O(8) quantum rotors on the rectangular lattice

Each site of the infinite rectangular lattice has a unit vector n with 8 components, whose squared angular momentum L² has levels l(l + 6). A site has 2 horizontal bonds and 2 vertical bonds.
H = ½ Σ L_i² − 8 Σ_horizontal n_i·n_j − 16 Σ_vertical n_i·n_j.
Bound the ground-state energy per site, e.

Bounds are rounded outwards (lower ones down, upper ones up). Gaps come from the printed bounds.

Write the coupling as −24n·γn, where the matrix γ has 1/6 on horizontal bonds and 1/3 on vertical bonds. Then −1 ≤ γ ≤ 1, and dropping L² gives e ≥ −24. Next give each bond the share |γ_ij| of its ends' kinetic energy. Its ground state is rotation invariant, and there it is |γ_ij| times the pendulum L² − 48 cos θ, with cos θ = n_i·n_j, which is tridiagonal on the zonal harmonics C_l, since cos θ C_l = ((l + 6)C_(l+1) + l C_(l−1))/(2l + 6). Its off-diagonal entries are negative, so putting any positive numbers in place of the C_l bounds it by the least ratio of a row's value to its C_l. Successive ratios C_l/C_(l−1) = 0.452, 0.368, 0.303, 0.252, 0.213, 0.184, 0.207, 1, 1, … give at least −21.74. The shares add up to ½ per site, so e ≥ −10.870.

Completing a square gives L_i² ≥ div F_i − F_i² for any tangent field F_i. For a matrix B = b(γ), let F_i be the part of (Bn)_i tangent to the sphere, and s = n_i·(Bn)_i. Then L_i² ≥ 7(B_ii − s) + s² − (Bn)_i², and s² − 7s ≥ −49/4. What is left of H is a quadratic form in unit vectors, which its extreme eigenvalue bounds, so
e ≥ (7/2) tr b − 49/8 − ½ max(b² + 48γ),
with the trace taken per site and the maximum over −1 ≤ γ ≤ 1. Closed walks, with steps u = 1/6 and v = 1/3, give tr γ² = 2u² + 2v² = 5/18, tr γ⁴ = 6u⁴ + 24u²v² + 6v⁴ = 11/72 and tr γ⁶ = 20u⁶ + 180u⁴v² + 180u²v⁴ + 20v⁶ ≈ 0.105, while tr γ = tr γ³ = tr γ⁵ = 0.
b = 6.06 − 3.96γ has tr b = 6.06 and b² + 48γ = 36.7236 + 0.0048γ + 15.6816γ² ≤ 52.41, so e ≥ −11.120.
b = 6.94 − 4.01γ − 1.76γ² has tr b ≈ 6.45111 and b² + 48γ = 48.1636 − 7.6588γ − 8.3487γ² + 14.1152γ³ + 3.0976γ⁴ ≤ 49.369, so e ≥ −8.231.
b = 6.98 − 3.43γ − 1.64γ² − 1.06γ³ has tr b ≈ 6.52444 and b² + 48γ = 48.7204 + 0.1172γ − 11.1295γ² − 3.5472γ³ + 9.9612γ⁴ + 3.4768γ⁵ + 1.1236γ⁶ ≤ 48.723, so e ≥ −7.651.
The spherical model's b = √(48 − 48γ) has tr b ≥ 6.6078 by Gauss quadrature, so e ≥ −6.998, which is the spin-wave energy less 49/8.

From above, independent rotors with |ψ|² = exp(κ cos θ) have ⟨cos θ⟩ = m(κ) = I₄(κ)/I₃(κ) and energy (7/8)κm − 24m². At κ = 10, m = 0.6975 and e ≤ −5.573. Let |ψ|² be the distribution of the directions of Gaussian vectors, each component with covariance R = (48 + 0.32 − 48γ)^(−1/2), plus 0.082 in every entry. Their correlation ρ ≥ 0.44060 and 0.49783 across bonds gives ⟨n_i·n_j⟩ = (1225π/4096)ρ ₂F₁(½, ½; 5; ρ²) ≥ 0.41814 and 0.47383. The kinetic energy is ⅛ of the Fisher information under rotations, which forgetting the lengths can't raise. So it is at most 7(R_ii (R⁻¹)_ii − 1) ≤ 5.2221, and e ≤ 5.2221 − 8 × 0.41814 − 16 × 0.47383 ≤ −5.704.

The table collects the lower bounds, by the degree of b. Gaps to −5.704 are relative to the best trial state's |e|, 5.704.
method | e ≥ | gap | seconds
single bonds | −10.870 | 91% | –
degree 1 | −11.120 | 95% | 0.005
degree 2 | −8.231 | 44% | 0.008
degree 3 | −7.651 | 34% | 0.01
degree 5 | −7.213 | 26% | 0.02
degree 8 | −7.070 | 24% | 0.07
square root | −6.998 | 23% | 0.1
So −6.998 ≤ e ≤ −5.704. Second-order perturbation theory gives −(64 + 256)/56 ≈ −5.714, which isn't excluded. Spin waves give −24 + 7/2 × 6.608 ≈ −0.87, above a trial state.
The structure factor S(k) averages to n² = 1 over the zone. For k ≠ 0, reflection positivity caps each component's susceptibility at 1/ε, with ε = 48(1 − γ(k)), and its double commutator with H is 7/8. So S(k) ≤ ½√(56/ε), whose average is at most ½√56 × 0.19. The rest, at least 0.28, must sit at k = 0, which proves long-range order.

With N components, the coupling scaled as N(N − 1), and the better lower bound's gap relative to the size of the upper bound:
N | factor | e ≥ (bonds) | e ≥ (square root) | e ≤ | state | gap
2 | 1/28 | −0.431 | −0.358 | −0.263 | product | 36%
3 | 3/28 | −1.232 | −0.909 | −0.699 | product | 30%
5 | 5/14 | −3.96 | −2.68 | −2.10 | product | 28%
9 | 9/7 | −13.92 | −8.89 | −7.41 | Gaussian | 20%
16 | 30/7 | −45.83 | −28.39 | −25.66 | Gaussian | 11%
32 | 124/7 | −188.06 | −114.20 | −108.59 | Gaussian | 5.2%